Grand potential of free fermions on a three-dimensional net with coordination 6 and 8 at T = 1

The infinite net has sites A and B in each cell (r₁,r₂,r₃). The bonds are A–A(1,0,0), A–A(1,0,−1), A–B, A–B(0,−1,0), A–B(0,0,−1), A–B(0,−1,−1), B–B(1,0,0) and their translates, where a bare letter means cell 0. Spinless fermions hop with the one-particle matrix h, whose elements are −1 on every bond, at zero chemical potential. With Boltzmann's constant 1, bound W = −T ln 2 − Ω, where Ω is the grand potential per site.

Bounds are rounded outwards (lower ones down, upper ones up), and the gaps between them come from the printed numbers. The factor by which the site weights grow is rounded up to a multiple of 1/2.

Over h's eigenvalues ε, Ω = ⟨ε⟩/2 − T⟨ln 2cosh(ε/2T)⟩. So W is the mean of g(x) = ln cosh((1/2)√x) over the spectrum of x = h². As a sum of T ln(1 + x/ν²) over Matsubara frequencies ν, g has derivatives of alternating sign. The absolute entries of h map the site weights (4, 3) to (28, 22), at most 15/2 times as much, so x ≤ 225/4.

Summing the squares in a row of hᵏ gives the diagonal of h²ᵏ.
At A, h²: 8×1² = 8; h⁴: 8² + 2×4² + 4×3² + 8×2² + 12×1² = 176; h⁶: 2×25² + 2×23² + 4×20² + 2×9² + 4×8² + 6×7² + 8×6² + 4×4² + 16×3² + 4×2² + 12×1² = 5144.
At B, h²: 6×1² = 6; h⁴: 6² + 4×3² + 8×2² + 10×1² = 114; h⁶: 4×20² + 2×17² + 2×10² + 4×7² + 10×6² + 4×5² + 4×4² + 12×3² + 2×2² + 14×1² = 3228.

For k = 0, 1, …, the moments mₖ = ⟨xᵏ⟩ begin 1, 7, 145, 4186, 140977, 5185782, 201958438, 8185035124. The means of (225/4 − x)xᵏ begin 197/4, 995/4, 15881/4, 188971/2, 10976697/4, 179483599/2.

A Gauss, Radau or Lobatto rule replaces the spectrum by a few weighted nodes with the same moments up to order K, fixing none, one or both ends of x's range as nodes. The others are the roots of a polynomial that is orthogonal under the weight which vanishes at those ends. The rule integrates a Hermite interpolant of g, whose remainder has one sign, so rules with a node at 0 give lower bounds and the others upper bounds.
K = 1: Lobatto gives (197/225) g(0) + (28/225) g(225/4), so W ≥ 0.380.
   Gauss gives g(7), so W ≤ 0.699.
K = 2: Radau gives (96/145) g(0) + (49/145) g(145/7), so W ≥ 0.538.
   Radau gives 0.9619 g(995/197) + 0.03807 g(225/4) ≈ 0.5108 + 0.1164, so W ≤ 0.628.
K = 3: Lobatto gives 0.5985 g(0) + 0.3868 g(15.96) + 0.01468 g(225/4) ≈ 0 + 0.5116 + 0.0449, so W ≥ 0.556.
   Gauss, from the roots of 32x² − 1057x + 2759, gives 0.8483 g(2.857) + 0.1517 g(30.17) ≈ 0.273 + 0.312, so W ≤ 0.585.
K = 4: Radau, from the roots of 2759x² − 126623x + 973023, gives 0.5002 g(0) + 0.41933 g(9.7600) + 0.08045905 g(36.13455) ≈ 0 + 0.38240 + 0.18625, so W ≥ 0.5686.
   Radau, from the roots of 64804x² − 1777363x + 3752913, gives 0.80311 g(2.3053) + 0.190381 g(25.1215) + 0.006506 g(225/4) ≈ 0.21211 + 0.34641 + 0.01989, so W ≤ 0.5785.
K = 5: Lobatto, from the roots of x² − 39.724x + 254.19, gives 0.4621 g(0) + 0.42759 g(8.0168) + 0.1072 g(31.71) + 0.003083 g(225/4) ≈ 0 + 0.3334 + 0.2279 + 0.0094, so W ≥ 0.5707.
   Gauss, from the roots of 69531x³ − 4068787x² + 53513012x − 75673735, gives 0.72073 g(1.6045) + 0.23136 g(16.991) + 0.04791 g(39.92) ≈ 0.13581 + 0.32019 + 0.11823, so W ≤ 0.5743.

Gaps are relative to the last row's midpoint, W ≈ 0.573, and some odd K are skipped.
K | W ≥ | W ≤ | gap/W
6 | 0.5721 | 0.5735 | 0.24%
7 | 0.57245 | 0.57294 | 0.086%
8 | 0.57264 | 0.57284 | 0.035%
10 | 0.572708 | 0.572737 | 0.0051%
12 | 0.5727184 | 0.5727228 | 0.00077%
14 | 0.57272000 | 0.57272068 | 0.00012%
These rules and 14 exact moments took 0.2 s. The high-temperature series begins 7/8 − 145/192 + 2093/1440 − 2396609/645120 ≈ −2.142, with growing terms from the second on. Over a range of T, K = 8 gives:
T | W ≥ | W ≤
4 | 0.208177 | 0.208178
2 | 0.371553 | 0.371554
1 | 0.57264 | 0.57284
1/2 | 0.7478 | 0.7540
1/4 | 0.858 | 0.890

Now reverse the hopping's sign on the B–B(1,0,0) bonds.
At A, h²: 8×1² = 8; h⁴: 8² + 2×4² + 4×2² + 16×1² = 128; h⁶: 2×19² + 2×17² + 4×14² + 2×7² + 6×5² + 8×4² + 8×3² + 12×2² + 20×1² = 2600.
At B, h²: 6×1² = 6; h⁴: 6² + 4×2² + 14×1² = 66; h⁶: 4×14² + 2×5² + 4×4² + 4×3² + 14×2² + 30×1² = 1020.
The moments become 1, 7, 97, 1810, 40337, 1006622, …, first differing at m₂. With the same K for both models, it takes K = 3 to prove that this lowers Ω, by W ≥ 0.611 against the old bound, W ≤ 0.585.